Lowest level of a quantum-well structure with 200 meV barriers

In this cross-section the outer rectangles reach to infinity. The inner columns are 4, 8 and 8 nm wide, and the inner rows, from the top, 8, 3 and 3 nm high.

  1    2    3   [4]   5
  6   [7]   8   [9]  10
 11  [12]  13  [14] [15]
 16  [17] [18] [19]  20
 21   22   23  [24]  25

Brackets mark the well material, with V = 0 and effective mass m = 0.1. Elsewhere V = 200 meV and m = 0.1. Bound the lowest level E of −∇·c∇ + V in the plane, where c = (38.1/m) meV·nm², and its binding energy below the continuum of the quantum wells. Then bound the probabilities of some well-occupied rectangles.

Bounds, including those on the binding energy and probabilities, are rounded outwards (lower ones down, upper ones up). Gaps, binding energies and the probabilities' ranges come from the printed bounds.

In meV and nm, c = 381.0 throughout. Motion along any one column or row costs at least that line's one-dimensional lowest level ε.

line | well widths | ε ≥
column 1, 6, 11, 16, 21 | no well | 200
column 2, 7, 12, 17, 22 | 14 nm | 13.3
column 3, 8, 13, 18, 23 | 3 nm | 101.9
column 4, 9, 14, 19, 24 | unbounded | 0
column 5, 10, 15, 20, 25 | 3 nm | 101.9
row 1, 2, 3, 4, 5 | 8 nm | 32
row 6, 7, 8, 9, 10 | 4 nm and 8 nm | 32
row 11, 12, 13, 14, 15 | 4 nm and unbounded | 0
row 16, 17, 18, 19, 20 | 20 nm | 7.2
row 21, 22, 23, 24, 25 | 8 nm | 32

The outermost lines put the continuum's edge between 32.0016 and 32.0017. With ε as the potential along the other axis, and c throughout, the adiabatic bound is E ≥ 25.8 by columns and 21.5 by rows. Hard walls around an 8 nm strip give E ≤ 381.0×π²/64 ≤ 58.8, too high to show binding.

Hersch's method gives each shared border its own number p, and adds p∫ψ² over that border to the energy on one side and −p∫ψ² on the other, which changes nothing in total. Each rectangle then separates into intervals with these Robin coefficients at their ends (c∂ψ/∂n + pψ = 0), and E is at least the lowest rectangle's level. The table gives each interval's two coefficients and its ground state, with rounded constants and coordinates measured within the rectangle, and adds up the exact levels, each rounded down.

rectangle | x ends: ground state | y ends: ground state | level ≥
1 | (open, −136): exp(0.357x) | (−214, open): exp(−0.562y) | 200 − 48.6 − 120.2 = 31.2
2 | (136, −229): cosh(0.604x + 0.68) | (−107, open): exp(−0.281y) | 200 − 138.8 − 30.1 = 31.1
3 | (229, −253): cosh(0.664x + 1.5) | (−24, open): exp(−0.0630y) | 200 − 168.1 − 1.6 = 30.3
4 | (253, 254): sin(0.290(8−x) + 0.41) | (−24, open): exp(−0.0630y) | 32.0 − 1.6 = 30.4
5 | (−254, open): exp(−0.667x) | (−7, open): exp(−0.0184y) | 200 − 169.4 − 0.2 = 30.4
6 | (open, −233): exp(0.612x) | (−101, 214): sinh(0.262(8−y) + 0.51) | 200 − 142.5 − 26.2 = 31.3
7 | (233, 107): sin(0.401x + 0.58) | (−108, 107): cosh(0.283(8−y) + 2.7) | 61.1 − 30.7 = 30.4
8 | (−107, −254): cosh(0.667x − 0.45) | (−11, 24): cos(0.0473y + 0.55) | 200 − 169.4 + 0.8 = 31.4
9 | (254, 227): sin(0.286x + 0.41) | (−20, 24): sinh(0.0441(8−y) + 0.87) | 31.1 − 0.8 = 30.3
10 | (−227, open): exp(−0.596x) | (−111, 7): cosh(0.296(8−y) + 0.062) | 200 − 135.3 − 33.4 = 31.3
11 | (open, −284): exp(0.745x) | (43, 101): cos(0.333y − 0.33) | 200 − 211.7 + 42.2 = 30.5
12 | (284, 56): sin(0.371x + 0.46) | (−95, 108): sinh(0.240(3−y) + 1.2) | 52.5 − 21.9 = 30.6
13 | (−56, −195): cosh(0.512x − 0.30) | (−142, 11): cosh(0.427(3−y) + 0.068) | 200 − 100.1 − 69.4 = 30.5
14 | (195, 124): sin(0.253x + 0.46) | (0, 20): cos(0.129y) | 24.3 + 6.3 = 30.6
15 | (−124, open): exp(−0.325x) | (138, 111): cos(0.431y − 0.70) | −40.4 + 70.7 = 30.3
16 | (open, −259): exp(0.680x) | (102, −43): sin(0.136y + 0.47) | 200 − 176.1 + 7.0 = 30.9
17 | (259, −153): sinh(0.392x + 0.66) | (276, 95): cos(0.485y − 0.98) | −58.7 + 89.6 = 30.9
18 | (153, −114): sinh(0.298x + 0.96) | (86, 142): cos(0.412y − 0.50) | −34.0 + 64.7 = 30.7
19 | (114, 199): sin(0.250(8−x) + 0.45) | (21, 0): cos(0.132(3−y)) | 23.7 + 6.6 = 30.3
20 | (−199, open): exp(−0.522x) | (16, −138): cosh(0.415y + 0.10) | 200 − 104.0 − 65.6 = 30.4
21 | (open, −232): exp(0.609x) | (open, −102): exp(0.268y) | 200 − 141.3 − 27.4 = 31.3
22 | (232, 0): cos(0.284(4−x)) | (open, −276): exp(0.724y) | 200 + 30.6 − 200.0 = 30.6
23 | (0, −239): cosh(0.627x) | (open, −86): exp(0.226y) | 200 − 150.0 − 19.5 = 30.5
24 | (239, 253): sin(0.288(8−x) + 0.41) | (open, −21): exp(0.0551y) | 31.5 − 1.2 = 30.3
25 | (−253, open): exp(−0.664x) | (open, −16): exp(0.0420y) | 200 − 168.1 − 0.7 = 31.2

Hence E ≥ 30.3, set by rectangles 3, 9, 15, 19 and 24. Subdividing tightens this. Each row below uses the optimal p on its grid for the lower bound, and Rayleigh–Ritz with piecewise biquadratic functions for the upper one. Those end in exponential tails.

parts per inner side | per open side | numbers p | lower | upper | gap/binding | time
1 | 1 | 40 | 30.49 | 32.39 | 177% | 10 ms
2 | 2 | 180 | 30.80 | 31.14 | 32% | 30 ms
4 | 4 | 760 | 30.884 | 30.947 | 5.9% | 90 ms
8 | 8 | 3120 | 30.915 | 30.929 | 1.3% | 0.4 s
16 | 17 | 13284 | 30.9240 | 30.9274 | 0.32% | 2.8 s

It binds by 1.0742 to 1.0777 meV (the table divides by the first), where the adiabatic bound allows 6.3 and the certificate 1.8.

Add a potential ±v where the ground state has probability P. As a trial state it gives E(±v) ≤ E ± vP, so with E ≤ 30.9274, Hersch's lower bounds on E(+v) and E(−v) confine P.

place | v | E(+v) ≥ | E(−v) ≥ | proved range of P | best trial state
24 | 0.5 | 31.0772 | 30.7263 | 29.9% to 40.3% | 35.0%
9 | 1 | 31.1045 | 30.7039 | 17.7% to 22.4% | 20.0%
4 | 0.5 | 30.9812 | 30.8289 | 10.7% to 19.7% | 15.0%
14 | 1 | 31.0320 | 30.7917 | 10.4% to 13.6% | 12.0%
the barrier | 5 | 31.1263 | 30.6977 | 3.9% to 4.6% | 4.3%